A semiclassical series with a proved remainder for a deep well on the line

(a) A particle on the line has H = −d²/dx² + V with V = g²F² and F = 3e^x − 3 + e^(−x) − e^(−2x) (ħ²/2m = 1). E₀ is its lowest energy. Enclose E₀ for every g > 0.
(b) As in (a), with F = 4e^x − 4 + e^(−x) − e^(−2x).

Bounds are rounded outwards (lower ones down, upper ones up). Percentage gaps come from the rounded numbers as printed.

(a) Put y = e^(−x) > 0, so that y′ = −y.

If exp(−∫W) decays, E₀ lies between the extremes of the local energy U = V + W′ − W². With W = gF + W₁, U = g(F′ − 2FW₁) + A, where A = W₁′ − W₁². F grows while the corrections stay bounded, so the decay is assured.

Here F′ = 2y² − y + 3/y, which is 4 where F = 0. W₁ = −(y − 1)(2y + 3)/(2(y² + 3)) makes the bracket equal to that everywhere, and A = −(4y⁴ + 6y³ − 47y² − 12y + 9)/(4(y² + 3)²). Now
  (y² + 3)²(A + 9/8) = y⁴/8 − 3y³/2 + 37y²/2 + 3y + 63/8 = (1/8)y²(y − 6)² + 14y² + 3y + 63/8 ≥ 0
  (y² + 3)²(3/4 − A) = 7y⁴/4 + 3y³/2 − 29y²/4 − 3y + 9 = (y − 4/3)²(7y²/4 + 189y/32 + 81/16) + 25y³/96 + 47y²/144 ≥ 0
so 4g − 9/8 ≤ E₀ ≤ 4g + 3/4.

At three couplings, the last bounds on E₀ and their gap as a share of the energy itself are
g | lower | upper | numerical (uncertified) | gap
1 | 2.87 | 4.75 | 4.56 | 41%
4 | 14.87 | 16.75 | 16.61 | 11%
16 | 62.87 | 64.75 | 64.62 | 2.9%

(b) Here F′ = 2y² − y + 4/y, which is 5 where F = 0. W₁ = −(2y² + y − 4)/(2(y² + 4)) makes the bracket equal to that everywhere, and A = −(4y⁴ + 6y³ − 63y² − 16y + 16)/(4(y² + 4)²). Now
  (y² + 4)²(A + 9/8) = y⁴/8 − 3y³/2 + 99y²/4 + 4y + 14 = (1/8)y²(y − 6)² + 81y²/4 + 4y + 14 ≥ 0
  (y² + 4)²(3/4 − A) = 7y⁴/4 + 3y³/2 − 39y²/4 − 4y + 16 = (y − 3/2)²(7y²/4 + 27y/4 + 105/16) + y/2 + 79/64 ≥ 0
so 5g − 9/8 ≤ E₀ ≤ 5g + 3/4.

At three couplings, the last bounds on E₀ and their gap as a share of the energy itself are
g | lower | upper | numerical (uncertified) | gap
1 | 3.87 | 5.75 | 5.51 | 34%
4 | 18.87 | 20.75 | 20.53 | 9.2%
16 | 78.87 | 80.75 | 80.53 | 2.3%